# Turning a rounded numerical certificate into a proof: one C–H σ bond and one empty orbital of [H₃C···H···C≡CH]⁺ with H1 1.09 Å from C2 and 2.34 Å from C6

The reacting complex [H₃C···H···C≡CH]⁺, with H1 1.09 Å from C2 and 2.34 Å from C6, in a straight line. We keep 2 electrons in 3 localized RHF/6-31G orbitals, and freeze the other 20. Filled in the mean field: 1 = σ(H1–C2). Empty: 2 = sp(C6), 3 = σ*(H1–C2).

H = Σ h_pq E_pq + ½ Σ (pq|rs) (E_pq E_rs − δ_qr E_ps), where E_pq = a†_p↑ a_q↑ + a†_p↓ a_q↓. It is defined by these rounded integrals, in millihartree, with h_pq = h_qp and (pq|rs) = (qp|rs) = (rs|pq). Any others are zero.
h11 = −1458, h22 = −866, h33 = −607, h12 = 96, h13 = −29, h23 = −72
(11|11) = 607, (11|22) = 307, (11|33) = 593, (22|22) = 657, (22|33) = 272, (33|33) = 633
(12|12) = 60, (13|13) = 146, (23|23) = 14
(11|12) = −96, (11|13) = 29, (11|23) = −20, (22|12) = 96, (22|13) = 45, (22|23) = −29, (33|12) = −102, (33|13) = −4, (33|23) = −9
(12|13) = 2, (13|23) = −40

Proved bounds are rounded outwards, and the gaps between them come from the printed numbers. Means, estimates and other approximate numbers below are rounded one at a time, so a list of them can miss its exact total in the last digit, and one that shows as zero may just be small.

Let E be the lowest energy of 2 electrons with total spin 0. A numerical solver can find a sum of squares that nearly equals H − L, but its output is inexact, so it proves nothing as it stands. The aim is to repair it while giving up as little of L as possible. We keep very few digits here, so that the cost of each step shows.

## A trial state

H is small enough to diagonalize numerically, so we use the ground state and its energy to choose a short trial state, allowing up to nine configurations and 30 determinants in all. For an upper bound, mix these configurations, where |0↑↓⟩ means a†_2↑ a†_3↓ acting on the vacuum, and so on:
φ1 = |200⟩
φ2 = |002⟩
φ3 = |020⟩
φ4 = |0↑↓⟩ − |0↓↑⟩
The determinant |200⟩ has the energy −2·1458 + 607 = −2309. By the Slater–Condon rules, the lower triangle of ⟨φi|H + 2309|φj⟩ is
φ1: 0
φ2: 146, 1728
φ3: 60, 14, 1234
φ4: 4, −162, −202, 2244
Take ψ = 100 φ1 − 8 φ2 − 5 φ3 − φ4. Then ⟨ψ|H + 2309|ψ⟩ = −154206 and ⟨ψ|ψ⟩ = 10091, so E ≤ −2309 − 154206/10091 ≤ −2324.2.

## The solver's answer

Let e_pqrs = E_pq E_rs − δ_qr E_ps, n_p = E_pp and T_pq = E_pq + E_qp, with numbers in place of subscripts, as in e1123, let N count the electrons, and let S² be the square of their total spin. P_pp = a_p↓ a_p↑ and P_pq = a_q↓ a_p↑ + a_p↓ a_q↑ remove singlet pairs. R_pq = (√2 a_q↑ a_p↑, a_q↓ a_p↑ + a_q↑ a_p↓, √2 a_q↓ a_p↓) removes a triplet pair. S_pq = ½ a_p† σ a_q, with σ the Pauli matrices, is a spin vector. Products of vectors are summed over their components. We give the solver a small penalty, refined over three runs, that favours using fewer operators. Here we let the solver use only one-electron operators and the P and R. The solver says that H − L ≈ Σ G_XY X†Y + Z, with L = −2324.6, where
Z = (N − 2)(−1162 + 359 n1 − 67 n2 + 370 n3 − 105 T12 + 29 T13 + 8 T23) + 76 S²
vanishes on the states in question. G should be positive semidefinite, which would make the first part a sum of squares. It has these blocks, shown by their lower triangles.

Block 1:
P11: 3
P22: 50, 903
P33: 6, 105, 12
P12: 11, 198, 23, 44
P13: 0, 2, 0, 0, 1
P23: −2, −44, −5, −9, −2, 7

Block 2:
R12: 10
R13: −36, 140
R23: −8, 32, 7

Block 3:
n1: 0
E12: −2, 101
E13: 1, −39, 477
E21: 0, 5, 4, 0
n2: 0, 3, 9, 0, 1
E23: 0, −3, 9, 0, −5, 26
E31: 0, −2, 40, 0, 1, 2, 3
E32: 0, 5, −27, 0, 8, −41, −3, 64
n3: 0, −1, 2, 0, −1, 6, 0, −9, 1

Block 4:
S11: 0
S12: 0, 1
S13: 3, −17, 473
S21: 0, 0, −5, 0
S22: 0, 1, −24, 0, 1
S23: 0, −2, 57, −1, −3, 7
S31: 0, 1, −40, 0, 2, −5, 3
S32: 0, −2, 56, −1, −3, 7, −5, 7
S33: 0, −2, 52, −1, −3, 6, −4, 6, 6

## What is wrong with it

First, the identity isn't exact. To find the error ε = H − L − Z − Σ G X†Y, put everything in normal order, using
P_pr†P_qs = e_pqrs + e_psrq, halved for each P with two equal indices
R_pr†R_qs = e_pqrs − e_psrq
E_qp†E_rs = e_pqrs + δ_qr E_ps
S_qp†S_rs = ¾ δ_qr E_ps − ¼ e_pqrs − ½ e_psrq
An operator and its adjoint have the same mean in a real state, so we count them together. For example, here are a few coefficients in H, less those in Z and in each block that has them:
e1221: 60 + 76 − 44 + 10 − 101 + 0.25 = 1.25
e1233: −204 + 210 + 4 − 64 + 2 + 50.5 = −1.5
e2233: 272 − 265 − 7 − 7 + 2 + 5.5 = 0.5
e2332: 14 + 76 − 7 + 7 − 90 + 0.5 = 0.5
e3333: 316.5 − 313 − 6 − 1 + 4.5 = 1
Altogether,
ε = 0.6 + 0.75 E11 − 0.5 E12 + E13 − 0.75 E22 − E23 − 0.5 E33 + 2.5 e1113 − 0.5 e1122 − e1123 − e1133 − 2 e1213 + 1.25 e1221 + 1.5 e1222 + 0.5 e1223 + 1.5 e1231 − 2.5 e1232 − 1.5 e1233 + 0.5 e1323 − e1332 + 2 e1333 + 0.75 e2222 − e2223 + 0.5 e2233 + 1.5 e2323 + 0.5 e2332 + e3333

Second, an optimal G has eigenvalues at zero, and rounding pushes some of them below it. The blocks' lowest eigenvalues, rounded down and checked exactly, are −0.35, −0.34, −1.26 and −1.14.

## The crudest repair

The mean of each E is at most 2 in size, and that of each e at most 4. Adding up the sizes of the coefficients gives ε ≥ 0.6 − 2·4.5 − 4·24.5 = −106.4. A block whose lowest eigenvalue is −η is at least −η Σ X†X, and each X†X is at most its largest eigenvalue:
block 1: Σ X†X ≤ 1 + 1 + 1 + 2 + 2 + 2 = 9
block 2: Σ X†X ≤ 6 + 6 + 6 = 18
block 3: Σ X†X ≤ 4 + 2 + 2 + 2 + 4 + 2 + 2 + 2 + 4 = 24
block 4: Σ X†X ≤ 0.75 + 1.5 + 1.5 + 1.5 + 0.75 + 1.5 + 1.5 + 1.5 + 0.75 = 11.25
So E ≥ −2324.6 − 106.4 − 9·0.35 − 18·0.34 − 24·1.26 − 11.25·1.14 = −2483.335.

## Using the number of pairs

That allows every term of ε to be as bad as the limits of 2 and 4 permit, all at once, although its mean in ψ is only about 2.1. A better way is to treat ε like a Hamiltonian. For a fixed number of particles it is a constant plus a sum over pairs, with its one-particle part shared among each particle's partners. So it is at least that constant, plus the number of singlet pairs times the lowest singlet eigenvalue of that two-particle matrix, and the same for triplets. Here the electrons form 1 singlet and 0 triplet pairs, and the 4 holes 3 and 3. With the eigenvalues rounded down,
by electrons, ε ≥ 0.6 − 4.5 = −3.9
by holes, ε ≥ −4.4 − 3·1.9 − 3·1.12 = −13.46

The same method applies to the sum of the terms −η Σ X†X, whose mean in ψ is about −13.9. By electrons, it is at least −14.2. By holes, it is at least −24.39 − 3·0.32 + 3·3.6 = −14.55. So E ≥ −2324.6 − 3.9 − 14.2 = −2342.7.

## Letting the pair blocks absorb the errors

An error only matters in the directions where G is nearly zero. Elsewhere G can absorb it for nothing. The blocks of P and R are themselves a two-particle matrix for electrons, and those of their adjoints are one for holes. So add ε, and the terms −η Σ X†X of all the other blocks, to one of these before taking its lowest eigenvalues.
With blocks 1 and 2, by electrons, the sum is at least 0.6 − 16.58 = −15.98.
So E ≥ −2324.6 − 15.98 = −2340.58.

## Raising only the cheap diagonal entries

Adding η to every diagonal entry of a block costs η times the mean of Σ X†X. It may be cheaper to raise only the entries that its negative directions need, and among those to prefer an X†X with a small mean in ψ.
In block 3 the means are about 3.96, 0.01, 0.01, 1.98, 0.01, 0.01, 1.98, 0.01 and 0.03. Adding 0.1 for n1, 0.9 for E21, 1.1 for n2, 3.9 for E23, 1 for E31 and 1.3 for n3 makes it positive.
In block 4 the means are about 0.00, 0.00, 0.01, 1.49, 0.00, 0.01, 1.49, 0.00 and 0.00. Adding 0.6 for S11, 1.6 for S12, 1 for S21, 1.7 for S22, 1.7 for S23, 1.1 for S31, 1.8 for S32 and 1 for S33 makes it positive.
With these in place of the terms in η, the sum by electrons is at least 0.6 − 16.12 = −15.52. So E ≥ −2324.6 − 15.52 = −2340.12.

## Writing out the squares instead

Another way to make a block positive is to write it as explicit squares. Complete the square on its largest diagonal entry, round the coefficients, and repeat until only rounding errors are left. Squares are positive however they are rounded, and what is left of the block joins ε.
block 3: 477|E13 − 0.08 E12 + 0.01 E21 + 0.02 n2 + 0.02 E23 + 0.08 E31 − 0.06 E32|² + 97.9|E12 − 0.02 n1 + 0.05 E21 + 0.04 n2 − 0.02 E23 + 0.01 E31 + 0.03 E32 − 0.01 n3|² + 62.2|E32 + 0.14 n2 − 0.65 E23 − 0.01 E31 − 0.14 n3|²
block 4: 473|S13 + 0.01 S11 − 0.04 S12 − 0.01 S21 − 0.05 S22 + 0.12 S23 − 0.08 S31 + 0.12 S32 + 0.11 S33|²
With no terms in η, the sum by electrons is then at least 0.6 − 9.7 = −9.1. So E ≥ −2324.6 − 9.1 = −2333.7.

## What each repair costs

| repair | loss from L, in millihartree |
| --- | --- |
| adding up the sizes | 159 |
| counting pairs | 18.1 |
| absorbing the errors | 16.0 |
| raising only the cheap entries | 15.5 |
| writing out the squares | 9.10 |

## Result

So −2333.7 ≤ E ≤ −2324.2 is proved for this Hamiltonian. The window is 9.5 millihartree wide. Diagonalizing in floating point gives E ≈ −2324.6, which isn't part of the proof.

# The same method for 2 electrons in 3 orbitals of [H₃C···H···C≡CH]⁺ with H1 1.12 Å from C2 and 1.75 Å from C6

The reacting complex [H₃C···H···C≡CH]⁺, with H1 1.12 Å from C2 and 1.75 Å from C6, in a straight line. We keep 2 electrons in 3 localized RHF/6-31G orbitals, and freeze the other 20. Filled in the mean field: 1 = σ(C2–H1–C6). Empty: 2 = σ*(H1–C6), 3 = σ*(H1–C2).

H = Σ h_pq E_pq + ½ Σ (pq|rs) (E_pq E_rs − δ_qr E_ps), where E_pq = a†_p↑ a_q↑ + a†_p↓ a_q↓. It is defined by these rounded integrals, in millihartree, with h_pq = h_qp and (pq|rs) = (qp|rs) = (rs|pq). Any others are zero.
h11 = −1483, h22 = −953, h33 = −625, h12 = −86, h13 = −53, h23 = 168
(11|11) = 567, (11|22) = 450, (11|33) = 551, (22|22) = 642, (22|33) = 361, (33|33) = 640
(12|12) = 119, (13|13) = 128, (23|23) = 30
(11|12) = 86, (11|13) = 53, (11|23) = 47, (22|12) = −95, (22|13) = 73, (22|23) = 40, (33|12) = 126, (33|13) = −24, (33|23) = 19
(12|13) = −2, (12|23) = 15, (13|23) = 54

Let E be the lowest energy of 2 electrons with total spin 0.

## A trial state

H is small enough to diagonalize numerically, so we use the ground state and its energy to choose a short trial state, allowing up to nine configurations and 30 determinants in all. For an upper bound, mix these configurations, where |0↑↓⟩ means a†_2↑ a†_3↓ acting on the vacuum, and so on:
φ1 = |200⟩
φ2 = |020⟩
φ3 = |002⟩
φ4 = |0↑↓⟩ − |0↓↑⟩
φ5 = |↑↓0⟩ − |↓↑0⟩
The determinant |200⟩ has the energy −2·1483 + 567 = −2399. By the Slater–Condon rules, the lower triangle of ⟨φi|H + 2399|φj⟩ is
φ1: 0
φ2: 119, 1135
φ3: 128, 30, 1789
φ4: −4, 416, 374, 2424
φ5: 0, −362, 108, 70, 1064
Take ψ = 200 φ1 − 25 φ2 − 15 φ3 + 7 φ4 − 7 φ5. Then ⟨ψ|H + 2399|ψ⟩ = −998908 and ⟨ψ|ψ⟩ = 41046, so E ≤ −2399 − 998908/41046 ≤ −2423.3.

## The solver's answer

Here we let the solver use only one-electron operators and the P and R. The solver says that H − L ≈ Σ G_XY X†Y + Z, with L = −2423.3, where
Z = (N − 2)(−1212 + 309 n1 + 196 n2 + 197 n3 + 77 T12 + 43 T13 + 47 T23) + 39 S²
vanishes on the states in question. G should be positive semidefinite, which would make the first part a sum of squares. It has these blocks, shown by their lower triangles.

Block 1:
P11: 8
P22: 38, 312
P33: 41, 100, 298
P12: −4, −129, 70, 100
P13: −4, 2, −36, −16, 5
P23: −4, −21, −24, 1, 2, 2

Block 2:
R12: 23
R13: 71, 216
R23: 4, 11, 1

Block 3:
n1: 0
E12: 6, 157
E13: 4, 114, 454
E21: 1, 15, −1, 2
n2: 0, −9, 14, −1, 5
E23: −1, −15, 48, −3, 15, 51
E31: 0, 3, 28, −1, 1, 3, 2
E32: 0, 7, −36, 2, −9, −30, −2, 18
n3: 0, 4, −18, 1, −4, −14, −1, 8, 4

Block 4:
S11: 1
S12: −9, 313
S13: −13, 107, 314
S21: 1, −33, −2, 4
S22: −1, 50, 6, −6, 8
S23: 3, −39, −57, 3, −4, 12
S31: 1, 2, −20, −1, 1, 3, 2
S32: 2, −39, −25, 4, −6, 7, 1, 5
S33: −1, −9, 18, 2, −2, −2, −2, 0, 2

## What is wrong with it

First, the identity isn't exact.
For example, here are a few coefficients in H, less those in Z and in each block that has them:
e1123: 94 − 94 + 32 − 142 + 2 + 108.5 = 0.5
e1221: 119 + 39 − 100 + 23 − 159 + 78.25 = 0.25
e1231: −4 + 32 + 142 − 226 + 58 = 2
e1322: 146 − 86 − 2 + 8 − 30 − 32.5 = 3.5
e2332: 30 + 39 − 2 + 1 − 69 + 2.25 = 1.25
Altogether,
ε = −0.7 − 0.5 E11 − 3 E12 − 2 E13 + 1.25 E22 + 1.5 E23 − 0.25 E33 + 0.5 e1111 + 2 e1113 − 0.5 e1122 + 0.5 e1123 + e1133 + 1.5 e1212 + 0.25 e1221 + e1223 + 2 e1231 − 0.5 e1232 + 2.5 e1233 + e1313 + 3.5 e1322 + e1323 − e1332 − 0.75 e2222 + e2223 + 0.5 e2323 + 1.25 e2332 + e2333 + 0.75 e3333

Second, an optimal G has eigenvalues at zero, and rounding pushes some of them below it. The blocks' lowest eigenvalues, rounded down and checked exactly, are −0.81, −0.46, −0.92 and −1.05.

## The crudest repair

Adding up the sizes of the coefficients gives ε ≥ −0.7 − 2·8.5 − 4·24 = −113.7. A block whose lowest eigenvalue is −η is at least −η Σ X†X, and each X†X is at most its largest eigenvalue:
block 1: Σ X†X ≤ 1 + 1 + 1 + 2 + 2 + 2 = 9
block 2: Σ X†X ≤ 6 + 6 + 6 = 18
block 3: Σ X†X ≤ 4 + 2 + 2 + 2 + 4 + 2 + 2 + 2 + 4 = 24
block 4: Σ X†X ≤ 0.75 + 1.5 + 1.5 + 1.5 + 0.75 + 1.5 + 1.5 + 1.5 + 0.75 = 11.25
So E ≥ −2423.3 − 113.7 − 9·0.81 − 18·0.46 − 24·0.92 − 11.25·1.05 = −2586.4625.

## Using the number of pairs

That allows every term of ε to be as bad as the limits of 2 and 4 permit, all at once, although its mean in ψ is only about −1.0. A better way is to treat ε like a Hamiltonian. Here the electrons form 1 singlet and 0 triplet pairs, and the 4 holes 3 and 3. With the eigenvalues rounded down,
by electrons, ε ≥ −0.7 − 3.57 = −4.27
by holes, ε ≥ 0.3 − 3·2.34 − 3·2.04 = −12.84

The same method applies to the sum of the terms −η Σ X†X, whose mean in ψ is about −11.3. By electrons, it is at least −12.13. By holes, it is at least −26.61 + 3·0.61 + 3·3.94 = −12.96. So E ≥ −2423.3 − 4.27 − 12.13 = −2439.7.

## Letting the pair blocks absorb the errors

The blocks of P and R are themselves a two-particle matrix for electrons, and those of their adjoints are one for holes. So add ε, and the terms −η Σ X†X of all the other blocks, to one of these before taking its lowest eigenvalues.
With blocks 1 and 2, by electrons, the sum is at least −0.7 − 13.92 = −14.62.
So E ≥ −2423.3 − 14.62 = −2437.92.

## Raising only the cheap diagonal entries

In block 3 the means are about 3.90, 0.04, 0.01, 1.95, 0.07, 0.02, 1.95, 0.04 and 0.02. Adding 0.7 for n1, 0.9 for E21, 2.3 for E23, 0.4 for E31, 2.8 for E32 and 1.8 for n3 makes it positive.
In block 4 the means are about 0.00, 0.02, 0.01, 1.46, 0.00, 0.01, 1.46, 0.02 and 0.00. Adding 1.2 for S11, 0.4 for S21, 2.5 for S22, 0.5 for S23, 1.2 for S32 and 1.2 for S33 makes it positive.
With these in place of the terms in η, the sum by electrons is at least −0.7 − 13.95 = −14.65. So E ≥ −2423.3 − 14.65 = −2437.95.

## Writing out the squares instead

block 3: 454|E13 + 0.01 n1 + 0.25 E12 + 0.03 n2 + 0.11 E23 + 0.06 E31 − 0.08 E32 − 0.04 n3|² + 129|E12 + 0.04 n1 + 0.12 E21 − 0.1 n2 − 0.21 E23 − 0.03 E31 + 0.13 E32 + 0.07 n3|² + 39.8|E23 − 0.01 n1 + 0.01 E21 + 0.27 n2 − 0.02 E31 − 0.56 E32 − 0.25 n3|²
block 4: 314|S13 − 0.04 S11 + 0.34 S12 − 0.01 S21 + 0.02 S22 − 0.18 S23 − 0.06 S31 − 0.08 S32 + 0.06 S33|² + 277|S12 − 0.02 S11 − 0.12 S21 + 0.17 S22 − 0.07 S23 + 0.03 S31 − 0.11 S32 − 0.06 S33|²
With no terms in η, the sum by electrons is then at least −0.7 − 4.6 = −5.3. So E ≥ −2423.3 − 5.3 = −2428.6.

## What each repair costs

| repair | loss from L, in millihartree |
| --- | --- |
| adding up the sizes | 163 |
| counting pairs | 16.4 |
| absorbing the errors | 14.6 |
| raising only the cheap entries | 14.7 |
| writing out the squares | 5.30 |

## Result

So −2428.6 ≤ E ≤ −2423.3 is proved for this Hamiltonian. The window is 5.3 millihartree wide. Diagonalizing in floating point gives E ≈ −2423.3, which isn't part of the proof.

# The same method for 2 electrons in 3 orbitals of [H₃C···H···C≡CH]⁺ with H1 1.20 Å from C2 and 1.45 Å from C6

The reacting complex [H₃C···H···C≡CH]⁺, with H1 1.20 Å from C2 and 1.45 Å from C6, in a straight line. We keep 2 electrons in 3 localized RHF/6-31G orbitals, and freeze the other 20. Filled in the mean field: 1 = σ(C2–H1–C6). Empty: 2 = σ*(H1–C6), 3 = σ*(H1–C2).

H = Σ h_pq E_pq + ½ Σ (pq|rs) (E_pq E_rs − δ_qr E_ps), where E_pq = a†_p↑ a_q↑ + a†_p↓ a_q↓. It is defined by these rounded integrals, in millihartree, with h_pq = h_qp and (pq|rs) = (qp|rs) = (rs|pq). Any others are zero.
h11 = −1527, h22 = −874, h33 = −732, h12 = −67, h13 = −67, h23 = 254
(11|11) = 570, (11|22) = 554, (11|33) = 489, (22|22) = 675, (22|33) = 392, (33|33) = 626
(12|12) = 147, (13|13) = 111, (23|23) = 32
(11|12) = 67, (11|13) = 67, (11|23) = 51, (22|12) = −44, (22|13) = 112, (22|23) = 25, (33|12) = 103, (33|13) = −69, (33|23) = 39
(12|13) = −6, (12|23) = 56, (13|23) = 26

Let E be the lowest energy of 2 electrons with total spin 0.

## A trial state

H is small enough to diagonalize numerically, so we use the ground state and its energy to choose a short trial state, allowing up to nine configurations and 30 determinants in all. For an upper bound, mix these configurations, where |0↑↓⟩ means a†_2↑ a†_3↓ acting on the vacuum, and so on:
φ1 = |200⟩
φ2 = |020⟩
φ3 = |002⟩
φ4 = |0↑↓⟩ − |0↓↑⟩
φ5 = |↑↓0⟩ − |↓↑0⟩
The determinant |200⟩ has the energy −2·1527 + 570 = −2484. By the Slater–Condon rules, the lower triangle of ⟨φi|H + 2484|φj⟩ is
φ1: 0
φ2: 147, 1411
φ3: 111, 32, 1646
φ4: −12, 558, 586, 2604
φ5: 0, −222, 52, 202, 1568
Take ψ = 100 φ1 − 12 φ2 − 8 φ3 + 5 φ4 − 2 φ5. Then ⟨ψ|H + 2484|ψ⟩ = −283228 and ⟨ψ|ψ⟩ = 10266, so E ≤ −2484 − 283228/10266 ≤ −2511.5.

## The solver's answer

Here we let the solver use only one-electron operators and the P and R. The solver says that H − L ≈ Σ G_XY X†Y + Z, with L = −2511.6, where
Z = (N − 2)(−1256 + 357 n1 + 316 n2 + 59 n3 + 50 T12 + 59 T13 + 70 T23) + 102 S²
vanishes on the states in question. G should be positive semidefinite, which would make the first part a sum of squares. It has these blocks, shown by their lower triangles.

Block 1:
P11: 11
P22: 33, 184
P33: 69, 96, 652
P12: −7, −64, 31, 31
P13: −6, 24, −97, −19, 25
P23: −17, −54, −32, 28, 4, 92

Block 2:
R12: 61
R13: 97, 153
R23: 10, 15, 1

Block 3:
n1: 0
E12: 7, 355
E13: 4, 163, 366
E21: 1, 35, 2, 4
n2: 0, −17, 15, −3, 7
E23: 0, −27, 39, −5, 15, 35
E31: 0, −4, 21, −1, 2, 4, 2
E32: 0, 18, −30, 3, −10, −24, −3, 16
n3: 0, 13, −19, 2, −6, −15, −2, 10, 6

Block 4:
S11: 2
S12: −23, 318
S13: −13, 188, 111
S21: 2, −29, −17, 3
S22: −1, 15, 9, −1, 1
S23: 6, −77, −46, 7, −4, 19
S32: 3, −47, −28, 4, −2, 11, 7
S33: −2, 23, 13, −2, 1, −6, −3, 2

## What is wrong with it

First, the identity isn't exact.
For example, here are a few coefficients in H, less those in Z and in each block that has them:
e1112: 134 − 100 + 14 − 16 − 31.5 = 0.5
e1221: 147 + 102 − 31 + 61 − 359 + 79.25 = −0.75
e1233: 206 − 100 − 8 − 30 − 30 − 35.5 = 2.5
e1322: 224 − 118 − 56 + 20 − 34 − 35.5 = 0.5
e2332: 32 + 102 − 92 + 1 − 51 + 7.5 = −0.5
Altogether,
ε = −0.4 − 0.25 E11 − E13 − E22 + 0.5 E23 + 0.5 E33 + 0.5 e1111 + 0.5 e1112 + 0.5 e1113 − 1.5 e1123 + 0.5 e1133 + 0.5 e1212 + 0.5 e1213 − 0.75 e1221 + e1222 − e1223 − e1231 + 2.5 e1232 + 2.5 e1233 + 0.5 e1322 − 1.25 e1331 − 0.5 e1333 − 0.25 e2222 − e2223 + 0.5 e2233 + 0.5 e2323 − 0.5 e2332 − 1.5 e2333

Second, an optimal G has eigenvalues at zero, and rounding pushes some of them below it. The blocks' lowest eigenvalues, rounded down and checked exactly, are −0.06, −0.88, −1.03 and −1.

## The crudest repair

Adding up the sizes of the coefficients gives ε ≥ −0.4 − 2·3.25 − 4·19.75 = −85.9. A block whose lowest eigenvalue is −η is at least −η Σ X†X, and each X†X is at most its largest eigenvalue:
block 1: Σ X†X ≤ 1 + 1 + 1 + 2 + 2 + 2 = 9
block 2: Σ X†X ≤ 6 + 6 + 6 = 18
block 3: Σ X†X ≤ 4 + 2 + 2 + 2 + 4 + 2 + 2 + 2 + 4 = 24
block 4: Σ X†X ≤ 0.75 + 1.5 + 1.5 + 1.5 + 0.75 + 1.5 + 1.5 + 0.75 = 9.75
So E ≥ −2511.6 − 85.9 − 9·0.06 − 18·0.88 − 24·1.03 − 9.75·1 = −2648.35.

## Using the number of pairs

That allows every term of ε to be as bad as the limits of 2 and 4 permit, all at once, although its mean in ψ is only about 0.0. A better way is to treat ε like a Hamiltonian. Here the electrons form 1 singlet and 0 triplet pairs, and the 4 holes 3 and 3. With the eigenvalues rounded down,
by electrons, ε ≥ −0.4 − 4.39 = −4.79
by holes, ε ≥ 7.6 − 3·4.68 − 3·1.57 = −11.15

The same method applies to the sum of the terms −η Σ X†X, whose mean in ψ is about −9.8. By electrons, it is at least −11.36. By holes, it is at least −28.74 + 3·1.64 + 3·3.62 = −12.96. So E ≥ −2511.6 − 4.79 − 11.36 = −2527.75.

## Letting the pair blocks absorb the errors

The blocks of P and R are themselves a two-particle matrix for electrons, and those of their adjoints are one for holes. So add ε, and the terms −η Σ X†X of all the other blocks, to one of these before taking its lowest eigenvalues.
With blocks 1 and 2, by electrons, the sum is at least −0.4 − 13.11 = −13.51.
So E ≥ −2511.6 − 13.51 = −2525.11.

## Raising only the cheap diagonal entries

In block 3 the means are about 3.90, 0.03, 0.02, 1.95, 0.06, 0.02, 1.95, 0.04 and 0.03. Adding 0.5 for n1, 1.5 for E21, 0.7 for n2, 0.4 for E31, 2.3 for E32 and 1.6 for n3 makes it positive.
In block 4 the means are about 0.00, 0.02, 0.01, 1.46, 0.00, 0.01, 0.02 and 0.00. Adding 1.2 for S11, 1.9 for S13, 1.4 for S22, 0.9 for S23, 1.1 for S32 and 1.2 for S33 makes it positive.
With these in place of the terms in η, the sum by electrons is at least −0.4 − 10.06 = −10.46. So E ≥ −2511.6 − 10.46 = −2522.06.

## Writing out the squares instead

block 3: 366|E13 + 0.01 n1 + 0.45 E12 + 0.01 E21 + 0.04 n2 + 0.11 E23 + 0.06 E31 − 0.08 E32 − 0.05 n3|² + 281|E12 + 0.02 n1 + 0.12 E21 − 0.08 n2 − 0.16 E23 − 0.05 E31 + 0.11 E32 + 0.08 n3|² + 23.4|E23 + 0.02 n1 + 0.42 n2 − 0.03 E31 − 0.68 E32 − 0.4 n3|²
block 4: 318|S12 − 0.07 S11 + 0.59 S13 − 0.09 S21 + 0.05 S22 − 0.24 S23 − 0.15 S32 + 0.07 S33|²
With no terms in η, the sum by electrons is then at least −0.4 − 4.28 = −4.68. So E ≥ −2511.6 − 4.68 = −2516.28.

## What each repair costs

| repair | loss from L, in millihartree |
| --- | --- |
| adding up the sizes | 137 |
| counting pairs | 16.1 |
| absorbing the errors | 13.5 |
| raising only the cheap entries | 10.5 |
| writing out the squares | 4.68 |

## Result

So, rounding outwards, −2516.3 ≤ E ≤ −2511.5 is proved for this Hamiltonian. The window is 4.8 millihartree wide. Diagonalizing in floating point gives E ≈ −2511.6, which isn't part of the proof.